Ground state of 19 particles with the inverse-cube repulsion 1/r³ on a ring torus

19 identical classical particles lie on the torus (ρ − 1.25)² + z² = 1 (ρ is the distance from the z axis). Each of the 171 pairs adds v = 1/r³, with r the straight-line distance. Enclose the lowest energy E₀ over all configurations.

Bounds are rounded outwards (lower ones down, upper ones up). Gaps come from the printed bounds.

The tangent in r² at r = 3.27 gives v ≥ 0.071498 − 0.004012r² (rounded outwards). All points lie in a ball of squared radius 5.0625, so Σ_pairs r² ≤ 1827.5625, and E₀ ≥ 4.8. A regular 19-gon at ρ = 2.25 has the distances 0.741, 1.461, 2.142, 2.764, 3.311, 3.767, 4.121, 4.362, 4.485. Unrounded, they give v = 2.46, 0.321, 0.102, 0.0474, 0.0276, 0.0187, 0.0143, 0.0120, 0.0111, so E₀ ≤ 57.3.

The best of 600 numerical descents (point group C2), with its particles grouped by place on the meridian, and with distances and energies from the unrounded positions:
particles | ρ | z | azimuths φ (°) | nearest r | Σv within
5 | 1.19 to 1.62 | 0.93 to 1 | 43 103 174 241 322 | 1.37 to 1.53 | 1.34
9 | 2.17 to 2.25 | −0.39 to 0.39 | 0 38 84 131 169 208 246 282 321 | 1.37 to 1.53 | 2.88
5 | 1.19 to 1.62 | −1 to −0.93 | 66 126 206 288 355 | 1.37 to 1.53 | 1.34
Pairs between rows add 4.98 (1 with 2), 1.49 (1 with 3), 4.98 (2 with 3). The total, verified and rounded up, gives E₀ ≤ 17.01.

Let K(x, x′) = Σ_m K_m(s, s′) cos m(φ − φ′), s being the place on the meridian. If each K_m is a positive semidefinite form in a few functions of s, then Σ_ij K, with i = j included, is a sum of squares. Subtracting it and sharing the one-body terms among the pairs gives E₀ ≥ 171 min [v − 2K(x, x′) + W(x) + W(x′)] with W = −K(x, x)/18. With functions adapted to the trial configuration above, a semidefinite program picks K at sampled positions, and the minimum is then bounded rigorously on small cells that cover all positions. Its dual, the relaxed optimum, is a pair distribution that no configuration need have. The table gives its (uncertified) particle count and mean z in zones cut midway between the rows above. Gaps are relative to 19a|v′(a)| = 17.6, with a = 1.48 the median nearest distance.
functions for m = 0, 1, … | relaxed optimum | lower bound | gap | seconds
4 2 1 1 | 4.98 at 0.9, 8.41 at 0.06, 5.61 at −0.9 | 11.64 | 31% | 4.7
6 3 2 2 1 | 4.35 at 0.97, 9.89 at 0.03, 4.76 at −0.97 | 14.04 | 17% | 6.2
8 5 4 4 3 2 1 | 5.02 at 0.95, 8.7 at 0.02, 5.28 at −0.93 | 16.51 | 2.8% | 5.3
10 9 7 6 5 4 3 3 2 1 | 4.97 at 0.95, 9.09 at ≈0, 4.94 at −0.95 | 16.84 | 0.97% | 8.5
13 12 11 9 8 7 6 6 5 4 3 2 2 1 | 4.99 at 0.96, 9 at ≈0, 5.01 at −0.96 | 16.85 | 0.91% | 14

Of the best kernel's gap of 0.16 (with shares from unrounded values), 39% is the trial's Σ_ij K, led by m = 1 (8%), m = 8 (7%), m = 2 (6%) and m = 7 (5%). Passing from sampled positions to whole cells loses 14%, and the rest is pairs above the minimum.

In all, 16.85 ≤ E₀ ≤ 17.01, a gap of 0.91% against the tangent's 69%.